Γ₈⊗t₂ Jahn–Teller model: bounds on ⟨N⟩

An electronic quartet is coupled to three degenerate vibrations aᵢ through Hermitian 4×4 matrices with ΓᵢΓₖ + ΓₖΓᵢ = 2δᵢₖ. Their number of quanta, N = Σaᵢ†aᵢ, has no cut-off, and in units of one quantum
H = N + 1.5ΣᵢΓᵢ(aᵢ + aᵢ†).
Enclose ⟨N⟩ in the lowest of the states that H connects to a state with no quanta.

Bounds are rounded outwards (lower ones down, upper ones up), and pivots are rounded down. Widths come from the printed numbers.

With A = ΣΓᵢaᵢ, anticommutation gives AA† + A†A = 2N + 3. So repeated A† generates a chain from N = 0, along which A†A takes the values 0, 3, 2, 5, 4, …. In this chain d(n) = ⟨n|H|n⟩ and β(n) = ⟨n−1|H|n⟩², counting sites from 0.
d(2j) = 2j, β(2j) = 2.25(2j).
d(2j+1) = 2j + 1, β(2j+1) = 2.25(2j+3).
Thus d = 0, 1, 2, 3, 4, 5, 6, 7, … and β = 0, 6.75, 4.5, 11.25, 9, 15.75, 13.5, 20.25, ….

The lowest state is a trial state for H + εN, whose lowest level therefore obeys E(ε) ≤ E(0) + ε⟨N⟩. So E(0) is needed from above, and E(±ε) from below. The state ψ = (168, −200, 181, −148, 99, −65, 36, −20, 10, −5, 2) has Σψ² = 138740 and Σdψ² = 40000 + 65522 + 65712 + 39204 + 21125 + 7776 + 2800 + 800 + 225 + 40 = 243204, and the links subtract 2(33600√6.75 + 36200√4.5 + 26788√11.25 + 14652√9 + 6435√15.75 + 2340√13.5 + 720√20.25 + 200√18 + 50√24.75 + 10√22.5) ≥ 672826, so ⟨H⟩ ≤ (243204 − 672826)/138740 ≤ −3.0965. Its own value of N, (40000 + 65522 + 65712 + 39204 + 21125 + 7776 + 2800 + 800 + 225 + 40)/138740 ≈ 1.75, is no bound.

For ε = 0.05, d(2j) = 2.1j and d(2j+1) = 2.1j + 1.05. For any weight q > 0, a link can lower the energy by at most qψ(n)² + (β/q)ψ(n−1)², by a completed square. So H ≥ diag R, with R(n) = d(n) − q(n) − β(n+1)/q(n+1) and q(0) = 0. The weights q(2j) = 0.625(2j) and q(2j+1) = 0.625(2j+3) give
R(2j) = 2.1j − 0.625(2j) − 3.6 = 0.85j − 3.6,
R(2j+1) = 2.1j + 1.05 − 0.625(2j+3) − 3.6 = 0.85j − 4.425.
Beyond site 10, R(n) ≥ R(11) = −0.175 ≥ x = −3.0132, so there the pivots of H − x, eliminated inwards by p(n) = d(n) − x − β(n+1)/p(n+1), are at least q(n). From q(11) = 8.125, rounding down:
p(10): 13.5132 − 29.25/8.125 → 9.9132
p(9): 12.4632 − 22.5/9.9132 → 10.1934
p(8): 11.4132 − 24.75/10.1934 → 8.9851
p(7): 10.3632 − 18/8.9851 → 8.3598
p(6): 9.3132 − 20.25/8.3598 → 6.8908
p(5): 8.2632 − 13.5/6.8908 → 6.304
p(4): 7.2132 − 15.75/6.304 → 4.7147
p(3): 6.1632 − 9/4.7147 → 4.2542
p(2): 5.1132 − 11.25/4.2542 → 2.4687
p(1): 4.0632 − 4.5/2.4687 → 2.2403
p(0): 3.0132 − 6.75/2.2403 → 0.0002
All are positive, so E(0.05) ≥ −3.0132.

For ε = −0.05, d(2j) = 1.9j and d(2j+1) = 1.9j + 0.95. The same q gives R(2j) = 0.65j − 3.6 and R(2j+1) = 0.65j − 4.525. Beyond site 10, R(n) ≥ R(11) = −1.275 ≥ x = −3.1894, and from q(11) = 8.125:
p(10): 12.6894 − 29.25/8.125 → 9.0894
p(9): 11.7394 − 22.5/9.0894 → 9.2639
p(8): 10.7894 − 24.75/9.2639 → 8.1177
p(7): 9.8394 − 18/8.1177 → 7.622
p(6): 8.8894 − 20.25/7.622 → 6.2326
p(5): 7.9394 − 13.5/6.2326 → 5.7733
p(4): 6.9894 − 15.75/5.7733 → 4.2613
p(3): 6.0394 − 9/4.2613 → 3.9273
p(2): 5.0894 − 11.25/3.9273 → 2.2248
p(1): 4.1394 − 4.5/2.2248 → 2.1167
p(0): 3.1894 − 6.75/2.1167 → 0.0004
So E(−0.05) ≥ −3.1894.

Hence ⟨N⟩ ≥ (−3.0132 + 3.0965)/0.05 = 1.666 and ⟨N⟩ ≤ (−3.0965 + 3.1894)/0.05 = 1.858. With more digits in the energies, and ⟨N⟩ ≈ 1.76 as the scale:
last site kept | ε | lower | upper | width/⟨N⟩
5 | ±0.1 | 0.68 | 3.55 | 1.6
5 | ±0.01 | −10.1 | 14.3 | 14
5 | ±0.001 | −119 | 124 | 138
10 | ±0.1 | 1.59 | 1.96 | 0.21
10 | ±0.01 | 1.727 | 1.786 | 0.034
10 | ±0.001 | 1.63 | 1.88 | 0.14
17 | ±0.1 | 1.59 | 1.96 | 0.21
17 | ±0.01 | 1.738 | 1.774 | 0.020
17 | ±0.001 | 1.7539 | 1.7576 | 0.0021

The curvature −E″(0) ≈ 3.5 adds about 3.5|ε| to the width at small ε, while errors in the energies are divided by |ε|. From the row with last site 17 and ε = ±0.001, 1.7539 ≤ ⟨N⟩ ≤ 1.7576.